Charge transfer with four strictly correlated electrons on 9 sites of a square lattice

A finite lattice model has four electrons, at most one per site. The sites are A (0,0), B (1,0), C (0,1), D (1,1), E (2,1), F (0,2), G (1,2), H (2,2), J (1,3):

  A B
  C D E
  F G H
    J

The gate-screened pair energy 100(1/r − 1/√(r² + 36)) is rounded to w = 84, 54, 34, 29, 20, 18, 17 at squared distances r² = 1, 2, 4, 5, 8, 9, 10. For 0 ≤ x ≤ 0.8 the mean occupations are ρ = A 1 − x, B 0.9 − x, C 0.5, D 0.2 + x, E 0.4, F 0.4, G 0.1 + x, H 0.3, J 0.2. A plan is a mixture of configurations (lists of occupied sites) with these means, and V(x) is the least mean repulsion of any plan.

The pair energies are
   B  C  D  E  F  G  H  J
A 84 84 54 29 34 29 20 17
B    54 84 54 29 34 29 18
C       84 34 84 54 29 29
D          84 54 84 54 34
E             29 54 84 29
F                84 34 54
G                   84 84
H                      54

Lower bounds. For a potential u on the sites, let c be the least of repulsion minus summed u over the 126 configurations. Averaging over a plan gives V(x) ≥ c + Σ u_i ρ_i(x), a line of slope u_D + u_G − u_A − u_B. Each u below is optimal at the stated x, and a configuration that attains c is in brackets.
1. At x = 0, u = (116, 112, 123, 137, 57, 48, 62, 23, 0) has c = 339 − 413 = −74 (ABCG) and Σuρ = 360.8 − 29x, so V ≥ 286.8 − 29x.
2. At x = 0.8, u = (0, 30, 67, 140, 50, 62, 134, 45, 25) has c = 339 − 336 = 3 (ADFG) and Σuρ = 165.2 + 244x, so V ≥ 168.2 + 244x.
3. Lines 1 and 2 cross at x ≈ 0.43, where u = (62, 67, 87, 142, 32, 36, 91, 3, 0) has c = 369 − 362 = 7 (ABDG) and Σuρ = 231.4 + 104x, so V ≥ 238.4 + 104x.
4. Lines 1 and 3 cross at x ≈ 0.36, where u = (92, 92, 103, 133, 37, 48, 78, 3, 0) has c = 339 − 365 = −26 (ABCG) and Σuρ = 295.6 + 27x, so V ≥ 269.6 + 27x.
5. Lines 2 and 3 cross at x ≈ 0.50, where u = (0, 30, 67, 140, 30, 42, 105, 16, 5) has c = 339 − 287 = 52 (ADFG) and Σuρ = 133.6 + 215x, so V ≥ 185.6 + 215x.
6. Lines 1 and 4 cross at x ≈ 0.31, where u = (92, 92, 103, 121, 37, 48, 66, 3, 0) has c = 339 − 353 = −14 (ABCG) and Σuρ = 292 + 3x, so V ≥ 278 + 3x.
7. Lines 3 and 4 cross at x ≈ 0.41, where u = (66, 67, 87, 138, 32, 32, 87, 3, 0) has c = 369 − 358 = 11 (ABDG) and Σuρ = 232.6 + 92x, so V ≥ 243.6 + 92x.
8. Lines 3 and 5 cross at x ≈ 0.48, where u = (35, 40, 87, 142, 32, 37, 92, 3, 0) has c = 389 − 356 = 33 (ACDG) and Σuρ = 180.6 + 159x, so V ≥ 213.6 + 159x.
9. Lines 1 and 6 cross at x ≈ 0.28, where u = (116, 116, 123, 141, 61, 48, 66, 27, 0) has c = 339 − 421 = −82 (ABCG) and Σuρ = 368.4 − 25x, so V ≥ 286.4 − 25x.
10. Lines 3 and 8 cross at x ≈ 0.45, where u = (36, 41, 87, 142, 32, 36, 91, 3, 0) has c = 389 − 356 = 33 (ACDG) and Σuρ = 182 + 156x, so V ≥ 215 + 156x.

Upper bounds. At both ends, and wherever the highest line changes, a plan attains it:
x = 0: 0.4 ABEF + 0.3 ABCH + 0.1 ABCG + 0.1 ABDJ + 0.1 ACDJ costs 0.4·259 + 0.3·300 + 0.1·339 + 0.1·291 + 0.1·302 = 286.8.
Lines 1 and 9, x = 0.4/4 = 0.1: 0.2 ABCH + 0.2 ABEF + 0.1 ABCG + 0.1 ABDF + 0.1 ABDJ + 0.1 ACEG + 0.1 ADFH + 0.1 BCEJ costs 0.2·300 + 0.2·259 + 0.1·339 + 0.1·339 + 0.1·291 + 0.1·284 + 0.1·250 + 0.1·218 = 283.9.
Lines 9 and 6, x = 8.4/28 = 0.3: 0.3 ADFH + 0.2 BCEG + 0.1 ABCG + 0.1 ABDF + 0.1 ABDJ + 0.1 ACEG + 0.1 BCEJ costs 0.3·250 + 0.2·284 + 0.1·339 + 0.1·339 + 0.1·291 + 0.1·284 + 0.1·218 = 278.9.
Lines 6 and 4, x = 8.4/24 = 0.35: 0.35 BCEG + 0.3 ADFH + 0.1 ABDJ + 0.05 ABCG + 0.05 ABDF + 0.05 ACDJ + 0.05 ACEG + 0.05 ADFJ costs 0.35·284 + 0.3·250 + 0.1·291 + 0.05·339 + 0.05·339 + 0.05·302 + 0.05·284 + 0.05·247 = 279.05.
Lines 4 and 7, x = 26/65 = 0.4: 0.4 BCEG + 0.3 ADFH + 0.1 ABDG + 0.1 ACDJ + 0.1 ADFJ costs 0.4·284 + 0.3·250 + 0.1·369 + 0.1·302 + 0.1·247 = 280.4.
Lines 7 and 3, x = 5.2/12 = 13/30: 11/30 BCEG + 0.3 ADFH + 0.1 ADFJ + 1/15 ACDG + 1/15 BCDJ + 1/30 ABDG + 1/30 ADEG + 1/30 ADGJ costs (11/30)·284 + 0.3·250 + 0.1·247 + (1/15)·389 + (1/15)·303 + (1/30)·369 + (1/30)·334 + (1/30)·302 = 4252/15.
Lines 3 and 10, x = 23.4/52 = 0.45: 0.35 BCEG + 0.3 ADFH + 0.1 ADFJ + 0.05 ACDG + 0.05 ADEG + 0.05 ADGJ + 0.05 BCDG + 0.05 BCDJ costs 0.35·284 + 0.3·250 + 0.1·247 + 0.05·389 + 0.05·334 + 0.05·302 + 0.05·394 + 0.05·303 = 285.2.
Lines 10 and 8, x = 1.4/3 = 7/15: 1/3 BCEG + 0.3 ADFH + 0.1 ADFJ + 0.1 BCDG + 1/15 ADGJ + 1/30 ACDG + 1/30 ADEG + 1/30 CDEJ costs (1/3)·284 + 0.3·250 + 0.1·247 + 0.1·394 + (1/15)·302 + (1/30)·389 + (1/30)·334 + (1/30)·294 = 287.8.
Lines 8 and 5, x = 28/56 = 0.5: 0.3 ADFH + 0.3 BCEG + 0.1 ADFG + 0.1 ADGJ + 0.1 BCDG + 0.1 CDEJ costs 0.3·250 + 0.3·284 + 0.1·339 + 0.1·302 + 0.1·394 + 0.1·294 = 293.1.
Lines 5 and 2, x = 17.4/29 = 0.6: 0.3 ADFH + 0.2 BCEG + 0.2 CDEG + 0.1 ADGJ + 0.1 BDFG + 0.1 CDGJ costs 0.3·250 + 0.2·284 + 0.2·394 + 0.1·302 + 0.1·369 + 0.1·369 = 314.6.
x = 0.8: 0.2 CDEG + 0.2 CDGH + 0.2 DEFG + 0.1 ADFH + 0.1 ADGJ + 0.1 BDFG + 0.1 CDGJ costs 0.2·394 + 0.2·389 + 0.2·389 + 0.1·250 + 0.1·302 + 0.1·369 + 0.1·369 = 363.4.
Mixing neighbouring plans attains it in between, so V is exact throughout. Its greatest sag below its end-to-end chord is 44.83, and relative to that the largest gap was 21% with 2 lines, 7.1% with 3, 6.4% with 4, 3.0% with 5 to 7, 1.6% with 8 and 0.11% with 9.

At a kink two potentials are optimal, so their difference stops a combination of counts n from fluctuating:
x | slope | in every optimal plan
0.1 | −29 → −25 | n(ACFJ) = 2
0.3 | −25 → 3 | 6n(FGJ) + n(CD) = 7
0.35 | 3 → 27 | n(DG) = 1
0.4 | 27 → 92 | 25n(G) + 21n(D) + 16n(HJ) + 11n(E) − 9n(B) − 10n(A) = 27, and also n(AE) = 1
13/30 | 92 → 104 | n(DFG) − n(A) = 1
0.45 | 104 → 156 | n(AB) = 1
7/15 | 156 → 159 | n(FG) − n(AB) = 0
0.5 | 159 → 215 | 15n(GH) + 7n(FJ) − 8n(B) − 18n(C) − 33n(A) = −11, and also n(AC) = 1
0.6 | 215 → 244 | 29n(GH) + 20n(EFJ) = 49
For any bias b between 27 and 92, V(x) − bx is least at x = 0.4.